Frustrating spins 1/2 on a polyhedron of 2 triangles, 2 quadrilaterals and 4 pentagons

All 11 sites have spin s = 1/2. H = Σ J Sᵢ·Sⱼ over 17 bonds:
J = 1 on 1–10, 2–10, 3–4, 3–8, 4–5, 4–7, 5–6, 6–7, 6–11, 7–8, 8–9, 9–10, 10–11
J = x on 1–2, 1–5, 2–3, 9–11
As x rises from 0, bound the first point x* at which the ground state's total spin changes.

Bounds are rounded outwards (lower ones down, upper ones up), and the intercepts and slopes of the states' lines are rounded up. Percentages come from the printed bounds.

Write H = A + xB. For x ≤ 0, Lieb–Mattis applies to the sublattices {1,2,3,5,7,9,11} and {4,6,8,10}, of spins 7×1/2 = 7/2 and 4×1/2 = 2, so S = 3/2. Let E be the lowest energy with S = 3/2, and F that of the other 5 sectors. Certified diagonalization (<0.1 s) gives, at x = 0:
S | multiplets | energy ≥ | slope ⟨B⟩ ≤
1/2 | 132 | −4.662 | −0.030
3/2 | 165 | −5.023 | 0.758
5/2 | 110 | −3.821 | 0.794
7/2 | 44 | −1.981 | 0.924
9/2 | 10 | 0.523 | 0.992
The one sector left out has energy ≥ 3.249.

Split B into solvable pieces, with S(…) summing spins:
  0.5 S₁·S(2,5) ≥ −0.5×(1/2)×(1 + 1) = −0.5; likewise S₂·S(1,3)
  0.5 S₁·S₅ ≥ −0.5×(1/2)×(1/2 + 1) = −0.375; likewise S₂·S₃
  S₉·S₁₁ ≥ −(1/2)×(1/2 + 1) = −0.75
Pairs in several pieces get their full J: 2×0.5 = 1 on 1–2, 1–5 (and pairs equivalent by symmetry). So B ≥ −2×0.5 − 2×0.375 − 0.75 = −2.5. By Weyl, F ≥ −4.662 − 2.5x while E's state at x = 0 gives E ≤ −5.022 + 0.758x, so x* ≥ 0.36/3.258 ≥ 0.110.

E and F are concave, so they lie above their chords and below their states' lines ⟨A⟩ + x⟨B⟩. The spin holds while one of E's lines is under F's chords, and has changed once one of F's lines is under E's chords. A coarse scan first finds the spin changed at x = 0.5, so start there.
x = 0.5: E ≥ −4.681 with line −4.973 + 0.587x, and F ≥ −4.825 (S = 1/2) with line −4.449 − 0.749x.
  −4.973 + 0.587x minus F's chord is −0.311 at 0 and 0.1455 at 0.5, so x* ≥ 0.5×0.311/0.4565 ≥ 0.340.
  −4.449 − 0.749x minus E's chord is 0.574 at 0 and −0.1425 at 0.5, so x* ≤ 0.5×0.574/0.7165 ≤ 0.401.
x = 0.37: E ≥ −4.761 with line −4.999 + 0.647x, and F ≥ −4.73 (S = 1/2) with line −4.466 − 0.71x.
  [0, 0.37] is safe: at worst, at 0.37, −4.759 < −4.730.
  −4.999 + 0.647x minus F's chord is −0.02961 at 0.37 and 0.1495 at 0.5, so x* ≥ 0.37 + 0.13×0.02961/0.17911 ≥ 0.3914.
  −4.466 − 0.71x minus E's chord is 0.0323 at 0.37 and −0.14 at 0.5, so x* ≤ 0.37 + 0.13×0.0323/0.1723 ≤ 0.3944.
x = 0.395: E ≥ −4.7447 with line −4.9957 + 0.6359x, and F ≥ −4.7476 (S = 1/2) with line −4.464 − 0.7177x.
  −4.9957 + 0.6359x minus F's chord is −0.030417 at 0.37 and 0.0030805 at 0.395, so x* ≥ 0.37 + 0.025×0.030417/0.0334975 ≥ 0.3927.
  −4.464 − 0.7177x minus E's chord is 0.031451 at 0.37 and −0.0027915 at 0.395, so x* ≤ 0.37 + 0.025×0.031451/0.0342425 ≤ 0.3930.

So 0.3927 ≤ x* ≤ 0.3930. The width is 0.076% of the lower end, and Weyl's bound reached 28% of that end. To first order in x, S = 1/2 would cross at (−4.662 + 5.023)/(0.758 + 0.03) ≈ 0.458. Classical spins start to cant near 0.263. Further diagonalization finds a ground state with S = 1/2 at x = 0.394, 0.5, 1, 1.5, 2, 3, 5 and 10.